Hydrogen in a spherical cavity with a harmonic potential and a Neumann wall: local-energy bounds

In atomic units, H = −½∇² − 1/r + 0.005r² acts in the 3D continuum region r < 5, with ∂ψ/∂r = 0 at r = 5. Bound E, the lowest level with ℓ = 0, from both sides. Levels are counted within that sector.

Bounds are rounded outwards (lower ones down, upper ones up). Gaps come from the printed numbers.

Put r = 5x and write the radial function as f(x). On 0 < x < 1,
  Hf = [−4x f″ − 8f′ − (40 − 25x³)f]/(200x).
The boundary condition is f′(1) = 0. If f > 0 inside, E lies between the extremes of the local energy e = Hf/f (Barta). For e to stay finite, f needs f′(0) = −5f(0) (the cusp).

For f = a₀ + a₁x + a₂x² that means 5a₀ + a₁ = 0 and a₁ + 2a₂ = 0, so f = 2 − 10x + 5x². It has a zero between 0 and 1/2, since f(1/2) = −7/4, and gives no bound.

Degree 7 allows:
  f = 72 − 360x + 873x² − 1318x³ + 1312x⁴ − 839x⁵ + 312x⁶ − 51x⁷,
  f′ = −360 + 1746x − 3954x² + 5248x³ − 4195x⁴ + 1872x⁵ − 357x⁶,
  f″ = 1746 − 7908x + 15744x² − 16780x³ + 9360x⁴ − 2142x⁵,
  200x·Hf = −6552x + 28344x² − 50440x³ + 39200x⁴ + 2969x⁵ − 34006x⁶ + 34840x⁷ − 20975x⁸ + 7800x⁹ − 1275x¹⁰,
  e = (−6552 + 28344x − 50440x² + 39200x³ + 2969x⁴ − 34006x⁵ + 34840x⁶ − 20975x⁷ + 7800x⁸ − 1275x⁹)/(14400 − 72000x + 174600x² − 263600x³ + 262400x⁴ − 167800x⁵ + 62400x⁶ − 10200x⁷).
Expand both polynomials in x^j(1 − x)^(9 − j):
j | numerator | denominator | ratio
0 | −6552 | 14400 | −0.4550
1 | −30624 | 57600 | −0.5317
2 | −59560 | 117000 | −0.5091
3 | −70616 | 152200 | −0.4640
4 | −59359 | 129800 | −0.4573
5 | −38033 | 75600 | −0.5031
6 | −15998 | 31800 | −0.5031
7 | −4281 | 9200 | −0.4653
8 | −905 | 1800 | −0.5028
9 | −95 | 200 | −0.4750
The denominators are positive, so f has no other zero and e is a weighted mean of the ratios. Rows 1 and 0 prove −0.5317 ≤ E ≤ −0.4550. Subdivision sharpens that to −0.4967 ≤ E ≤ −0.4550, with e least near x = 0.27.

The next level in the sector is Δ ≈ 0.389 higher. Polynomials fitted to flatten e about a numerical solution's energy, checked exactly, give:
degree | lower | upper | gap/Δ | seconds
4 | −0.85 | 0.00 | 2.2 | 0.009
6 | −0.513 | −0.450 | 0.16 | 0.009
8 | −0.4909 | −0.4885 | 0.0062 | 0.01
10 | −0.489766 | −0.489703 | 1.6e-4 | 0.02
13 | −0.48973467 | −0.48973451 | 4.1e-7 | 0.02

At E ≈ −0.4897 the eigenfunction's series begins 1 − 5x + 12.4x² − 20.5x³ + 25.8x⁴ − 26.4x⁵, and f/72 begins 1 − 5x + 12.1x² − 18.3x³ + 18.2x⁴ − 11.7x⁵. The printed f of degree 7 has ⟨r⟩ ≈ 1.515, against 1.511 for the eigenfunction (both uncertified). Its bounds are 0.11 Δ apart, while its mean energy is only 4.3e-5 Δ above E (from unrounded values).

The sector's lowest level of H + gr² is concave in g, with slope ⟨r²⟩. Local-energy bounds put it above −0.48942730 at g = 0.0001, above −0.49004259 at g = −0.0001 and below −0.48973458 at g = 0. The two chords give 3.0728 ≤ ⟨r²⟩ ≤ 3.0801.